Effective mass along ∇x from the ground state's density, in a hexagonal lattice with space group P6₃mc

In the infinite continuum, H = −∇² + (∇²√ρ)/√ρ has ground state √ρ, where

ρ = 1 + 0.25 C₁ + 0.4 C₂
C₁ = [sin x − sin y − sin(x − y)] cos z
C₂ = sin 2z

The coordinates are the phases of the reciprocal basis vectors, in which ∇² = ∂x² + ∂x∂y + ∂y² + 0.5∂z². For small k along ∇x the lowest band is φ|k|². Bound φ = m/m*, which is also a mean-field condensate's superfluid fraction at this density.

Bounds and percentage ranges are rounded outwards (lower limits down, upper ones up). Percentages come from the printed numbers.

For periodic u, the state √ρ exp(iκ(x + u)) has energy κ²J, where J = ⟨ρ|∇(x + u)|²⟩ is a mean over the cell. The best u is exact to order κ², so φ = min J. Subdividing the cell proves 0.08 ≤ ρ ≤ 1.92, so φ ≥ 0.08. By Cauchy–Schwarz, any conserved current also gives a lower bound. A uniform one gives φ ≥ 1/⟨1/ρ⟩ ≥ 0.82. At fixed x, ρ averages to 1, so no u(x) improves on φ ≤ 1.

Any u has a residual r = ∇·ρ∇(x + u), and correcting it would lower J by exactly ⟨r (−∇·ρ∇)⁻¹ r⟩. Replacing ρ there by its extremes puts the minimum between J − R/0.08 and J − R/1.92, where R = ⟨r (−∇²)⁻¹ r⟩. These 16 waves are needed, with −∇²f = tf:

wave | t | mean square
f₁ = cos x cos z | 1.5 | 1/4
f₂ = cos y cos z + cos(x − y) cos z | 1.5 | 1/2
f₃ = sin x | 1 | 1/2
f₄ = sin y + sin(x − y) | 1 | 1
f₅ = cos x sin z | 1.5 | 1/4
f₆ = cos y sin z + cos(x − y) sin z | 1.5 | 1/2
f₇ = sin(2x − y) + sin(x + y) | 3 | 1
f₈ = sin x cos 2z | 3 | 1/4
f₉ = sin y cos 2z + sin(x − y) cos 2z | 3 | 1/2
f₁₀ = sin 2x | 4 | 1/2
f₁₁ = sin 2y + sin(2x − 2y) | 4 | 1
f₁₂ = sin(2x − y) cos 2z + sin(x + y) cos 2z | 5 | 1/2
f₁₃ = cos x sin 3z | 5.5 | 1/4
f₁₄ = cos y sin 3z + cos(x − y) sin 3z | 5.5 | 1/2
f₁₅ = sin 2x cos 2z | 6 | 1/4
f₁₆ = sin 2y cos 2z + sin(2x − 2y) cos 2z | 6 | 1/2

∇x·∇C₁ = f₁ − 0.5 f₂ and ∇x·∇C₂ = 0. So u = 0 has r = 0.25 f₁ − 0.125 f₂ and R = 0.25²×(1/4)/1.5 + 0.125²×(1/2)/1.5 ≈ 0.01563, giving 0.804 ≤ φ ≤ 0.992, which gains nothing from below. Next vary u in f₁ and f₂.

−∇·(C₁∇f₁) = (1/8) f₄ − (3/8) f₇ + (3/8) f₉ + (1/2) f₁₀ − (5/8) f₁₂ + (3/4) f₁₅
−∇·(C₂∇f₁) = (1/4) f₅ + (5/4) f₁₃
−∇·(C₁∇f₂) = −(1/4) f₃ + (1/8) f₄ + (3/8) f₇ − (3/4) f₈ + (3/8) f₉ − (1/2) f₁₁ + (5/8) f₁₂ − (3/4) f₁₆
−∇·(C₂∇f₂) = (1/4) f₆ + (5/4) f₁₄

With coefficients c₁ and c₂, J = 1 − 0.125 c₁ + 0.125 c₂ + 0.375 c₁² + 0.75 c₂². Near its minimum, u = 0.17 f₁ − 0.08 f₂ has J ≈ 0.9844 and
r = −0.005 f₁ − 0.005 f₂ − 0.005 f₃ − 0.0028125 f₄ − 0.017 f₅ + 0.008 f₆ + 0.0234375 f₇ − 0.015 f₈ − 0.0084375 f₉ − 0.02125 f₁₀ − 0.01 f₁₁ + 0.0390625 f₁₂ − 0.085 f₁₃ + 0.04 f₁₄ − 0.031875 f₁₅ − 0.015 f₁₆.
Then R ≈ 0.00109 (its largest parts being 30% from f₁₃, 17% from f₇ and 14% from f₁₂), so 0.970 ≤ φ ≤ 0.984. The best u has the symmetry of ∇x·∇ρ, and all such waves up to a cutoff give:

symmetrized waves in u | J ≤ | φ ≥ | φ ≤ | width/(1 − φ) | time
8 with t ≤ 1.5 | 0.985 | 0.971 | 0.984 | 76% | 0.8 ms
19 with t ≤ 4 | 0.9840 | 0.9744 | 0.9836 | 54% | 0.8 ms
48 with t ≤ 7.5 | 0.9832 | 0.9820 | 0.9831 | 6.5% | 5 ms
108 with t ≤ 13.5 | 0.98300 | 0.98280 | 0.98299 | 1.1% | 2 ms
240 with t ≤ 25 | 0.982978 | 0.982923 | 0.982976 | 0.31% | 8 ms
552 with t ≤ 43.5 | 0.9829707 | 0.9829642 | 0.9829705 | 0.037% | 61 ms

So 1.0173245 ≤ m*/m ≤ 1.0173311. Second order in ρ − 1 gives 1 − 0.01563, which is provably too high, by 8.2% to 8.3% of 1 − φ. Along ∇z, φ lies in [0.8938, 0.8939], so that direction is heavier.

Changing the modulation gives:

ρ | second order | certified φ
1 + 0.125 C₁ + 0.2 C₂ | 0.9961 | [0.9960, 0.9961]
1 + 0.4 C₂ | 1 | 1
1 + 0.25 C₁ | 0.9844 | [0.9837, 0.9838]